Exactly solvable pieces for the spin-3/2 Heisenberg model on the centred pyrochlore lattice, J = (1, 1)

Spins 3/2 sit on the infinite centred pyrochlore lattice (an extra site inside every tetrahedron). Its 3D cell has six sites (A1 to A4, B1, B2), and A2(0,1,0) is A2 shifted by (0,1,0) cells. Each cell's 20 bonds form two symmetry classes:
class 1, J₁ = 1: A1–A2, A1–A2(0,1,0), A1–A3, A1–A3(1,0,0), A1–A4, A1–A4(0,0,−1), A2–A3, A2–A3(1,−1,0), A2–A4, A2–A4(0,−1,−1), A3–A4, A3–A4(−1,0,−1) (making a connected net)
class 2, J₂ = 1: A1–B1, A1–B2, A2–B1(0,−1,0), A2–B2, A3–B1(−1,0,0), A3–B2, A4–B1(0,0,1), A4–B2 (spokes, making a connected net)
H = Σ J Sᵢ·Sⱼ counts each bond once, with ħ = 1. Bound the ground-state energy per site, e.

Decimal bounds are rounded outwards (lower ones down, upper ones up). Gaps and percentages come from the printed numbers.

Let cₖ be the mean of ⟨S·S⟩ over class k. The classes have 2 and 4/3 bonds per site, so e = 2c₁ + (4/3)c₂. An operator inequality on a small piece, averaged over its symmetry copies, constrains c₁ and c₂ in any state. Minimizing e under such constraints gives a lower bound. A piece's sites are numbered as listed, and a sum of spins shares its letter with its quantum number.

Single bonds allow −15/4 ≤ c₁, c₂ ≤ 9/4, so e ≥ −25/2, with the optimum c = (−15/4, −15/4).

Stars.
(a) On the four-arm star {B1, A1, A2(0,1,0), A3(1,0,0), A4(0,0,−1)}, K = S₂+S₃+S₄+S₅ and T = S₁+K give S₁·K = (1/2)T(T+1) − (1/2)K(K+1) − 15/8, with minimum −21/2 at (K, T) = (6, 9/2) (next −9 at (5, 7/2), then −15/2 at (4, 5/2)). Its four bonds of class 2 give 4c₂ ≥ −21/2, which the last optimum's −15 violates.
(b) On the eight-arm star {A1, A2, A3, A4, B1, B2, A2(0,1,0), A3(1,0,0), A4(0,0,−1)}, K = S₂+…+S₉ and T = S₁+K give S₁·K = (1/2)T(T+1) − (1/2)K(K+1) − 15/8, with minimum −39/2 at (K, T) = (12, 21/2) (next −18 at (11, 19/2), then −33/2 at (10, 17/2)). Its bonds 1–2, 1–3, 1–4, 1–7, 1–8, 1–9 (class 1) and 1–5, 1–6 (class 2) give 6c₁ + 2c₂ ≥ −39/2, which the last optimum's −30 violates.
By (a) and (b), e = (1/6)(4c₂) + (1/3)(6c₁ + 2c₂) ≥ −7/4 − 13/2 = −33/4, now at c = (−19/8, −21/8).

Simplices.
(c) On the 5-site simplex {A1, A2, A3, A4, B2}, T = S₁+…+S₅ gives (the sum of all pairs' products among S₁, S₂, S₃, S₄, S₅) = (1/2)T(T+1) − 75/8, with minimum −9 at T = 1/2 (next −15/2 at 3/2, then −5 at 5/2). Its bonds 1–2, 1–3, 1–4, 2–3, 2–4, 3–4 (class 1) and 1–5, 2–5, 3–5, 4–5 (class 2) give 6c₁ + 4c₂ ≥ −9, which the last optimum's −99/4 violates.
By (c), e = (1/3)(6c₁ + 4c₂) ≥ −3, now at c = (1/4, −21/8).

Complete multipartite pieces gain nothing, as c = (1/4, −21/8) still satisfies all 4 inequalities kept for these pieces, which aren't listed here.

Pieces with weighted inner bonds.
(d) On the 5-site simplex {B1, A1, A2(0,1,0), A3(1,0,0), A4(0,0,−1)}, K = S₂+S₃+S₄+S₅ and T = S₁+K give 2S₁·K + S₂·S₃ + S₂·S₄ + S₂·S₅ + S₃·S₄ + S₃·S₅ + S₄·S₅ = T(T+1) − (1/2)K(K+1) − 45/4, with minimum −27/2 at (K, T) = (2, 1/2) and (3, 3/2) (next −25/2 at (4, 5/2), then −23/2 at (1, 1/2)). Its bonds 2–3, 2–4, 2–5, 3–4, 3–5, 4–5 (class 1) and 1–2, 1–3, 1–4, 1–5 (class 2), counted with their weights, give 6c₁ + 8c₂ ≥ −27/2, which the last optimum's −39/2 violates.
(e) On the 9-site piece {A1, A2, A3, A4, B2, B1, A2(0,1,0), A3(1,0,0), A4(0,0,−1)}, K = S₂+S₃+S₄+S₅, L = S₆+S₇+S₈+S₉, M = K+L and T = S₁+M give 4S₁·M + 3(S₆·S₇ + S₆·S₈ + S₆·S₉ + S₇·S₈ + S₇·S₉ + S₈·S₉) + 3(S₂·S₃ + S₂·S₄ + S₂·S₅ + S₃·S₄ + S₃·S₅ + S₄·S₅) = 2T(T+1) − 2M(M+1) + (3/2)L(L+1) + (3/2)K(K+1) − 105/2, with minimum −57 at (K, L, M, T) = (1, 1, 2, 1/2), (1, 2, 3, 3/2) and (2, 2, 4, 5/2) (next −54), up to swapping like groups of sites. Its twelve class-1 and eight class-2 bonds, counted with their weights, give 42c₁ + 26c₂ ≥ −57, which the last optimum's −231/4 violates.
By (d) and (e), e = (1/45)(6c₁ + 8c₂) + (2/45)(42c₁ + 26c₂) ≥ −3/10 − 38/15 = −17/6, now at c = (−7/12, −5/4).

Trial states give upper bounds.
Point the spins in a plane, with A1 at 0°, A2 at 0°, A3 at 180°, A4 at 240°, B1 at 120°, B2 at 120° in every cell. Then c₁ = (3/8)cos 0° + (3/8)cos 60° + (3/4)cos 120° + (3/4)cos 180° and c₂ = (9/16)cos 60° + (27/16)cos 120°, so e ≤ −15/8 = −1.875.
Put A4, B1 and B2 down and A1, A2 and A3 up in every cell. Then 6 of 12 and 6 of 8 bonds are antiparallel, so c = (0, −9/8) and e ≤ −3/2 = −1.5.
On each antiparallel bond, with i up and j down, now apply exp(−2iθ SˣᵢSʸⱼ), and write s = sin θ, u = cos θ. These gates commute, and a partner of spin S shortens a site's mean spin by u^(2S). Summing 2S over a site's partners gives m = 12 (A1, A2, A3), 18 (A4) and 9 (B1, B2). With g = uᵐ⁻¹, a gated bond's ⟨S·S⟩ is multiplied by gᵢgⱼ + s(gᵢ + gⱼ), and any other's by u^(2S) for each partner that its ends don't share:
  c₁ = (9/8)u¹² − (9/8)u²⁸ − (9/8)su¹¹ − (9/8)su¹⁷
  c₂ = (9/16)u⁹ − (27/16)u¹⁹ − (27/16)su⁸ − (27/16)su¹¹
At s = 0.12, c ≈ (−0.1310, −1.3214) and e ≤ −2.0238.
Or isolate the two-arm stars {A1, A2, B1} and {A3, B2, A4(−1,0,−1)}, repeated in every cell. Rotation-averaged ground states make all other bonds vanish. On {A1, A2, B1}, K = S₂+S₃ and T = S₁+K give S₁·K = (1/2)T(T+1) − (1/2)K(K+1) − 15/8, with minimum −6 at (K, T) = (3, 3/2). So e ≤ (−2 × 6)/6 = −2.

Each row keeps the pieces above it, except in the last column. Gaps run from the exact fractions above to the −2.0238 of the gated state, relative to its magnitude.
pieces added | inequalities kept for these pieces (the strongest for each left side) | e ≥ | gap | e ≥ from these and single bonds
single bonds | 4 | −12.5000 | 518% | −12.5000
stars | 6 | −8.2500 | 308% | −8.2500
simplices | 4 | −3.0000 | 48% | −3.0000
complete multipartite pieces | 4 | −3.0000 | 48% | −4.1667
pieces with weighted inner bonds | 190 | −2.8334 | 40% | −2.8334
The last column also rests on:
  6c₁ + 3c₂ ≥ −45/4, from equal weights on the triangular bipyramid {A2(0,1,0), A3(1,0,0), A4(0,0,−1), A1, B1}
  5c₁ + 4c₂ ≥ −45/4, from equal weights on the triangular bipyramid {A3, A4, B2, A1, A2}
  for complete multipartite pieces, e = (4/27)(6c₁ + 3c₂) + (2/9)(5c₁ + 4c₂) ≥ −5/3 − 5/2 = −25/6
Of the inequalities kept in all rows together, 197 aren't printed above, as no bound in the table needs them.

So −2.8334 ≤ e ≤ −2.0238. The gated state leaves slack 2.1428 in (d) and 17.1416 in (e). Multiplied by 1/45 and 2/45, that is 6% and 94% of the gap of 0.8096. With e ≤ −2.0238, single bonds and the lettered inequalities force −2.750 ≤ c₁ ≤ 0.227; c₂ ≥ −1.858.

Varying J₂ alone also uses:
  48c₁ ≥ −105/2, from weights 5 (1–2, 1–3, 1–4, 1–5, 1–6, 1–7) and 3 (2–3, 2–4, 3–4, 5–6, 5–7, 6–7) on the 7-site piece {A1, A2, A3, A4, A2(0,1,0), A3(1,0,0), A4(0,0,−1)}
The bound is then a broken line:
J₂ | optimal c | e ≥
0 to 13/14 | (−35/32, −177/416) | −35/16 − (59/104)J₂
13/14 to 2 | (−7/12, −5/4) | −7/6 − (5/3)J₂